The minimal polynomial of six Pauli strings on two qubits

Each site has a spin ½ with Pauli matrices X, Y, Z, and a string is a product of these. Without writing a matrix, find the lowest eigenvalue E₀ of
  (a) H = Y₁ − Z₂ − X₁X₂ + Y₁Z₂ + X₁Y₂ + Z₁Y₂
  (b) H = Y₁ + Z₂ − X₁X₂ − Y₁Z₂ + X₁Y₂ + Z₁Y₂
  (c) H = 3Y₁ + Z₂ + 4X₁X₂ − 4Y₁Z₂ + 3X₁Y₂ − 3Z₁Y₂

(a) In H², only commuting pairs leave cross terms:
  2(Y₁)(−Z₂) = −2Y₁Z₂
  2(Y₁)(Y₁Z₂) = 2Z₂
  2(−Z₂)(Y₁Z₂) = −2Y₁
  2(−X₁X₂)(Y₁Z₂) = −2Z₁Y₂
  2(−X₁X₂)(Z₁Y₂) = −2Y₁Z₂
  2(Y₁Z₂)(X₁Y₂) = −2Z₁X₂
  2(Y₁Z₂)(Z₁Y₂) = 2X₁X₂
Multiplying on,
  H² = 6 − 4Y₁Z₂ − 2Z₁X₂ + 2Z₂ − 2Z₁Y₂ − 2Y₁ + 2X₁X₂
  H³ = −12 + 12Y₁ − 12Z₂ − 12X₁X₂ + 16Y₁Z₂ + 8X₁Y₂ + 12Z₁Y₂ + 4Z₁X₂

Try H³ = a + bH + cH². Three of the coefficients require
  X₁Y₂: b = 8
  Z₁X₂: −2c = 4
  constant: a + 6c = −12
The only solution is a = 0, b = 8, c = −2, and it fits every string. No lower degree works, so the eigenvalues are exactly the roots of x³ + 2x² − 8x = x(x − 2)(x + 4). The lowest root is −4.

Dividing out that root leaves q(x) = x² − 2x, with q(E₀) = 24, and the projector on the lowest level is
  q(H)/q(E₀) = (1/4)[1 − (2/3)Y₁ + (2/3)Z₂ + (2/3)X₁X₂ − Y₁Z₂ − (1/3)X₁Y₂ − (2/3)Z₁Y₂ − (1/3)Z₁X₂].
Its trace is 4·(1/4) = 1, the number of ground states, and each coefficient in the bracket is that string's mean over them. As a check, ⟨H⟩ = −2/3 − 2/3 − 2/3 − 1 − 1/3 − 2/3 = −4.

(b) The cross terms are
  2(Y₁)(Z₂) = 2Y₁Z₂
  2(Y₁)(−Y₁Z₂) = −2Z₂
  2(Z₂)(−Y₁Z₂) = −2Y₁
  2(−X₁X₂)(−Y₁Z₂) = 2Z₁Y₂
  2(−X₁X₂)(Z₁Y₂) = −2Y₁Z₂
  2(−Y₁Z₂)(X₁Y₂) = 2Z₁X₂
  2(−Y₁Z₂)(Z₁Y₂) = −2X₁X₂
Multiplying on,
  H² = 6 + 2Z₁X₂ − 2Z₂ + 2Z₁Y₂ − 2Y₁ − 2X₁X₂
  H³ = 8Y₁ + 8Z₂ − 8X₁X₂ − 16Y₁Z₂ + 8X₁Y₂ + 8Z₁Y₂
  H⁴ = 56 + 24Z₁X₂ − 24Z₂ + 24Z₁Y₂ − 24Y₁ − 24X₁X₂

Try H⁴ = a + bH + cH² + dH³. Four of the coefficients require
  Z₁X₂: 2c = 24
  constant: a + 6c = 56
  Y₁Z₂: −b − 16d = 0
  X₁Y₂: b + 8d = 0
The only solution is a = −16, b = 0, c = 12, d = 0, which fits every string and gives x⁴ − 12x² + 16 = (x² − 2x − 4)(x² + 2x − 4). The factor x² + 2x − 4 first vanishes at −1 − √5 ≈ −3.24 and x² − 2x − 4 first vanishes at 1 − √5 ≈ −1.24. The lowest root is −1 − √5 ≈ −3.2361.

Now q(x) = x³ + (−1 − √5)x² + (−6 + 2√5)x − 4 + 4√5, with q(E₀) = −40 − 8√5, and
  q(H)/q(E₀) = (1/4)[1 − (2√5/5)Y₁ − (2√5/5)Z₂ + Y₁Z₂ − (√5/5)X₁Y₂ + (√5/5)Z₁X₂].
Its trace is 4·(1/4) = 1. As a check, ⟨H⟩ = −2√5/5 − 2√5/5 − 1 − √5/5 = −1 − √5.

(c) The cross terms are
  2(3Y₁)(Z₂) = 6Y₁Z₂
  2(3Y₁)(−4Y₁Z₂) = −24Z₂
  2(Z₂)(−4Y₁Z₂) = −8Y₁
  2(4X₁X₂)(−4Y₁Z₂) = −32Z₁Y₂
  2(4X₁X₂)(−3Z₁Y₂) = −24Y₁Z₂
  2(−4Y₁Z₂)(3X₁Y₂) = 24Z₁X₂
  2(−4Y₁Z₂)(−3Z₁Y₂) = 24X₁X₂
Multiplying on,
  H² = 60 − 18Y₁Z₂ + 24Z₁X₂ − 24Z₂ − 32Z₁Y₂ − 8Y₁ + 24X₁X₂
  H³ = 216 + 258Y₁ + 38Z₂ + 422X₁X₂ − 592Y₁Z₂ + 276X₁Y₂ − 348Z₁Y₂ + 54Z₁X₂
  H⁴ = 6740 − 3312Y₁Z₂ + 2880Z₁X₂ − 2592Z₂ − 4704Z₁Y₂ + 864X₁Y₂ − 96Y₁ + 4032X₁X₂

Try H⁴ = a + bH + cH² + dH³. Four of the coefficients require
  X₁Y₂: 3b + 276d = 864
  Z₁X₂: 24c + 54d = 2880
  constant: a + 60c + 216d = 6740
  Y₁Z₂: −4b − 18c − 592d = −3312
The only solution is a = −460, b = 288, c = 120, d = 0, which fits every string and gives x⁴ − 120x² − 288x + 460 = (x² − 8x − 46)(x² + 8x − 10). The factor x² + 8x − 10 first vanishes at −4 − √26 ≈ −9.10 and x² − 8x − 46 first vanishes at 4 − √62 ≈ −3.87. The lowest root is −4 − √26 ≈ −9.0990.

Now q(x) = x³ + (−4 − √26)x² + (−78 + 8√26)x − 184 + 46√26, with q(E₀) = −832 − 56√26, and
  q(H)/q(E₀) = (1/4)[1 − (2√26/13)Y₁ − (2√26/13)Z₂ − (√26/26)X₁X₂ + Y₁Z₂ − (3√26/26)X₁Y₂ − (√26/26)Z₁Y₂ + (3√26/26)Z₁X₂].
Its trace is 4·(1/4) = 1. As a check, ⟨H⟩ = 3·(−2√26/13) − 2√26/13 + 4·(−√26/26) − 4 + 3·(−3√26/26) − 3·(−√26/26) = −4 − √26.